Confinement by zero-point motion across flat valleys

A particle in four dimensions has H = −∇² + V with V = 2x²y² + 18x²z² + 2y²z² + 18y²u² + 8z²u² (ħ²/2m = 1). E₀ is its lowest energy. V vanishes along every axis. Show that the spectrum is discrete all the same, and enclose E₀.

Bounds are rounded outwards (lower ones down, upper ones up), and the constant 1.018 is rounded down. Percentage gaps come from the rounded numbers as printed.

Split each term 2kx²y² of V into equal halves. One borrows a share s of y's kinetic energy, with −s∂²/∂y² + kx²y² ≥ √(sk)|x|, and the other borrows likewise from x. What is left separates, and −μ∂²/∂x² + g|x| ≥ 1.018(μg²)^(1/3) by the first zero of Ai′. That operator has a discrete spectrum, so H has too.

Let x lend 1/4, y lend 9/64, z lend 9/64 and u lend 1/4 to each term that contains it. Then
  x: μ = 1 − 2(1/4) = 1/2, g = √((9/64)·1) + √((9/64)·9) = 3/8 + 9/8 = 3/2, μg² = 9/8
  y: μ = 1 − 3(9/64) = 37/64, g = √((1/4)·1) + √((9/64)·1) + √((1/4)·9) = 1/2 + 3/8 + 3/2 = 19/8, μg² = 13357/4096
  z: μ = 1 − 3(9/64) = 37/64, g = √((1/4)·9) + √((9/64)·1) + √((1/4)·4) = 3/2 + 3/8 + 1 = 23/8, μg² = 19573/4096
  u: μ = 1 − 2(1/4) = 1/2, g = √((9/64)·9) + √((9/64)·4) = 9/8 + 3/4 = 15/8, μg² = 225/128
so E₀ ≥ 1.018[(9/8)^(1/3) + (13357/4096)^(1/3) + (19573/4096)^(1/3) + (225/128)^(1/3)] > 5.51.

Upper bound. Let ψ² be Gaussian with variances (α, β, δ, ε) and mean 0, so that its kinetic energy is 1/(4α) + 1/(4β) + 1/(4δ) + 1/(4ε). Here ⟨V⟩ = 2αβ + 18αδ + 2βδ + 18βε + 8δε. With α = 1/4, β = 1/4, δ = 3/16 and ε = 3/16, E₀ ≤ (1 + 1 + 4/3 + 4/3) + (1/8 + 27/32 + 3/32 + 27/32 + 9/32) = 329/48 < 6.86.

So 5.51 ≤ E₀ ≤ 6.86, a gap of 20% of the upper bound.